Glauber dynamics of a lattice gas on the three-leg tube

Every site of the three-leg tube (each site has 2 leg bonds and 2 rung bonds) has a particle (●) or none (○). A configuration's weight has a factor 1/2 per leg bond with both ends occupied, 3 per rung bond with both ends occupied and 1/4 per particle. At rate 1 each site is redrawn given the rest. Bound the generator's least nonzero decay rate Δ, for all large periodic systems whose length is a multiple of 6 cells.

All bounds and ranges are rounded outwards (lower limits down, upper ones up). The percentage width comes from the printed bounds.

Dobrushin's bound. A one-site difference between two coupled copies heals at rate 1. It spreads to a neighbour no faster than its influence, the total variation by which it changes that neighbour's law. So Δ ≥ 1 − Σ influence. Throughout, outside neighbours are treated as independent, even if shared or adjacent, which only adds cases. A site's law, as one neighbour (the partner) changes, with one row for each value of its odds:
other neighbours | odds ●:○ without the partner | P(●) if the partner is ●, ○ | influence
leg bond:
leg ●, rung ●● | 9:8 | 9/25, 9/17 | 72/425
leg ●, rung ●○ | 3:8 | 3/19, 3/11 | 24/209
leg ●, rung ○○ | 1:8 | 1/17, 1/9 | 8/153
leg ○, rung ●● | 9:4 | 9/17, 9/13 | 36/221
leg ○, rung ●○ | 3:4 | 3/11, 3/7 | 12/77
leg ○, rung ○○ | 1:4 | 1/9, 1/5 | 4/45
rung bond:
leg ●●, rung ● | 3:16 | 9/25, 3/19 | 96/475
leg ●●, rung ○ | 1:16 | 3/19, 1/17 | 32/323
leg ●○, rung ● | 3:8 | 9/17, 3/11 | 48/187
leg ●○, rung ○ | 1:8 | 3/11, 1/9 | 16/99
leg ○○, rung ● | 3:4 | 9/13, 3/7 | 24/91
leg ○○, rung ○ | 1:4 | 3/7, 1/5 | 8/35
Here 1 − (2·72/425 + 2·24/91) gives Δ ≥ 0.133.

Pairs. Minus the generator is a sum H of projectors hₓ = 1 − (conditional average over site x), which commute unless adjacent, so H² ≥ H + Σ{h,h′} over bonds. Also {h,h′} ≥ −c(h + h′), with c the two sites' maximal correlation given the rest. The largest distinct values:
bond | their odds without each other | joint weights | c²
leg | 9:8, 9:8 | [[81,144], [144,128]] | 10368²/(225·272·225·272) = 5184/180625
rung | 3:4, 3:4 | [[27,12], [12,16]] | 288²/(39·28·39·28) = 576/8281
So the largest c on each bond equals the largest influence, and this gains nothing on Dobrushin.

The coefficient of h may depend on the other sites, which h leaves alone. An exact check shows {h,h′} + ah + a′h′ ≥ 0 with these a, listed by the site's odds without its partner, for partner ●, ○:
leg bond: 9:8 → 0.24, 0.12; 3:8 → 0.22, 0.1; 9:4 → 0.2, 0.1; 1:8 → 0.12, 0.05; 3:4 → 0.24, 0.12; 1:4 → 0.17, 0.08
rung bond: 3:16 → 0.12, 0.28; 1:16 → 0.02, 0.25; 3:8 → 0.2, 0.31; 3:4 → 0.26, 0.33; 1:8 → 0.09, 0.26; 1:4 → 0.16, 0.28
Over its bonds, a site's a add up, for example, to 2·0.24 + 2·0.12 = 0.72 amid leg ●●, rung ●●; 0.12 + 0.2 + 2·0.2 = 0.72 amid leg ●○, rung ●●; 0.1 + 0.24 + 0.31 + 0.09 = 0.74 amid leg ●○, rung ●○; 0.05 + 0.17 + 2·0.26 = 0.74 amid leg ●○, rung ○○; 2·0.1 + 2·0.26 = 0.72 amid leg ○○, rung ●●; 2·0.12 + 0.33 + 0.16 = 0.73 amid leg ○○, rung ●○; 2·0.08 + 2·0.28 = 0.72 amid leg ○○, rung ○○. The largest possible sum is 0.74, so Δ ≥ 0.26.

Clusters. A semidefinite program shares the products in H² among the bonds and the connected sets of k sites, so that each set's Σb{h,h′} + Σah is ≥ 0 for every boundary. Then Δ ≥ 1 − Σa, summed over the sets that contain a site.
k | shapes | boundary cases | Δ ≥ (each a constant) | Δ ≥ (each a depends on the neighbours) | unknowns in the latter | seconds
2 | 2 | 42 | 0.133 | 0.286 | 24 | 0.04
3 | 3 | 259 | 0.182 | 0.320 | 100 | 0.7
4 | 7 | 1645 | 0.235 | 0.331 | 273 | 32
Without the positive products of non-neighbours, k = 4 gives 0.327.

Upper bound. Δ ≤ ⟨H²⟩/⟨H⟩ for any test function. Take Σεₓuₓ, with u = 1, 0 on ●, ○ and ε changing sign across leg bonds only. With dₓ = hₓuₓ, the ratio is 1 + 2Σ_bonds Re(ε*ε′)⟨dd′⟩/Σ_sites |ε|²⟨d²⟩. Each average lies between its extremes over all boundary conditions of a surrounding patch:
patch | ⟨d²⟩ | ⟨dd′⟩ leg | ⟨dd′⟩ rung | Δ ≤
8 sites (0.02 s) | 0.136 to 0.185 | 0.011 to 0.0201 | −0.0431 to −0.0266 | 0.594
10 sites (0.03 s) | 0.157 to 0.181 | 0.0134 to 0.0196 | −0.0416 to −0.0334 | 0.483
14 sites (0.05 s) | 0.16 to 0.171 | 0.0165 to 0.0187 | −0.0379 to −0.0344 | 0.405
20 sites (1 s) | 0.163 to 0.166 | 0.0168 to 0.0173 | −0.0362 to −0.0354 | 0.372
Per cell, the last is 1 + (−6·0.0168 − 6·0.0354)/(3·0.166). So 0.331 ≤ Δ ≤ 0.372, a width of 11% of the upper bound.